Rydberg blockade on a truncated tetrahedron, at detuning Δ = 6

Among 12 atoms, the blockaded pairs are the path 1–2–…–12, 1–11, 1–12, 2–4, 3–9, 5–7, 6–12, 8–10. No such pair may be doubly excited. In units of half the Rabi frequency, H = −Σ σˣᵢ − Δk on the allowed configurations, where k counts excited atoms and Δ = 6. Bound the lowest energy E₀.

Bounds, including those on Hψ/ψ, ⟨k⟩ and the cliques' levels, are rounded outwards (lower ones down, upper ones up). Widths come from the printed bounds.

Keeping the blockade only inside the cliques {1,11,12}, {2,3,4}, {5,6,7}, {8,9,10} enlarges the space, which can only lower the energy. Each clique is then a superatom whose drive grows as √size, with lowest level −(6 + √(36 + 4×3))/2 > −6.465, so E₀ ≥ −4×6.465 = −25.86.

Off-diagonal elements are ≤ 0, so E₀ ≥ min Hψ/ψ for any ψ > 0 (Barta). The N(k) configurations with k excitations leave at most F(k) atoms free to be excited. Take ψ = 2.1ᵏ. Then Hψ/ψ (last column) is lowest for an excited set that leaves the most free:
k | N | such a set | its free atoms | F | −k/2.1 − 6k − 2.1F ≥
0 | 1 | {} | {1…12} | 12 | −25.2
1 | 12 | {1} | {3…10} | 8 | −23.28
2 | 48 | {1,3} | {5,6,7,8,10} | 5 | −23.46
3 | 72 | {1,3,10} | {5,6,7} | 3 | −25.73
4 | 30 | {1,3,5,8} | {} | 0 | −25.91
So this ψ gives E₀ ≥ −25.91. From above, ψ = 3.5ᵏ weights the rows by N×12.25ᵏ ≈ 1, 147, 7203, 132,355, 675,563. The unrounded weights give ⟨k⟩ ≥ 3.819, so E₀ ≤ −(6 + 2/3.5)⟨k⟩ ≤ −25.09.

Now let ψ be any function of k. Barta gives E₀ ≥ −25.81 if every ratio r(k) = ψ(k+1)/ψ(k) has F(k)r(k) ≤ 25.81 − 6k − k/r(k−1). Rounding each down:
  r(0) = 25.81/12 → 2.15
  r(1) = (25.81 − 6 − 1/2.15)/8 → 2.418
  r(2) = (25.81 − 12 − 2/2.418)/5 → 2.596
  r(3) = (25.81 − 18 − 3/2.596)/3 → 2.218
and finally 25.81 − 24 − 4/2.218 ≈ 0.0066 ≥ 0. This is a tridiagonal eigenproblem with squared off-diagonals (k+1)F(k) = 12, 16, 15, 12. Rayleigh's upper bound replaces F(k) by its mean (k+1)N(k+1)/N(k), giving 12, 2²×48/12 ≈ 16.0, 3²×72/48 ≈ 13.5, 4²×30/72 ≈ 6.67.

Barta's and Rayleigh's bounds, each optimized separately, with parameters counted after symmetry and widths relative to the 1.2778 that driving provably gains below −24:
  ψ(k), from the two tridiagonal eigenvalues (4 parameters): [−25.8048, −25.1096], 54%
  × a factor per free atom (5 parameters): [−25.3276, −25.2670], 4.7%
  eigenvector (all 163 configurations): [−25.2779, −25.2778]

Eigenvectors also give E₀ ≥ −24.3289 at Δ = 5.75 and −26.2305 at 6.25. By concavity in Δ, the ground state's ⟨k⟩ lies between 4(25.2778 − 24.3289) = 3.7956 and 4(26.2305 − 25.2778) = 3.8108. So a measurement finds one of the 30 maximum independent sets with probability ≥ ⟨k⟩ − 3 ≥ 0.7956 (numerically 0.82).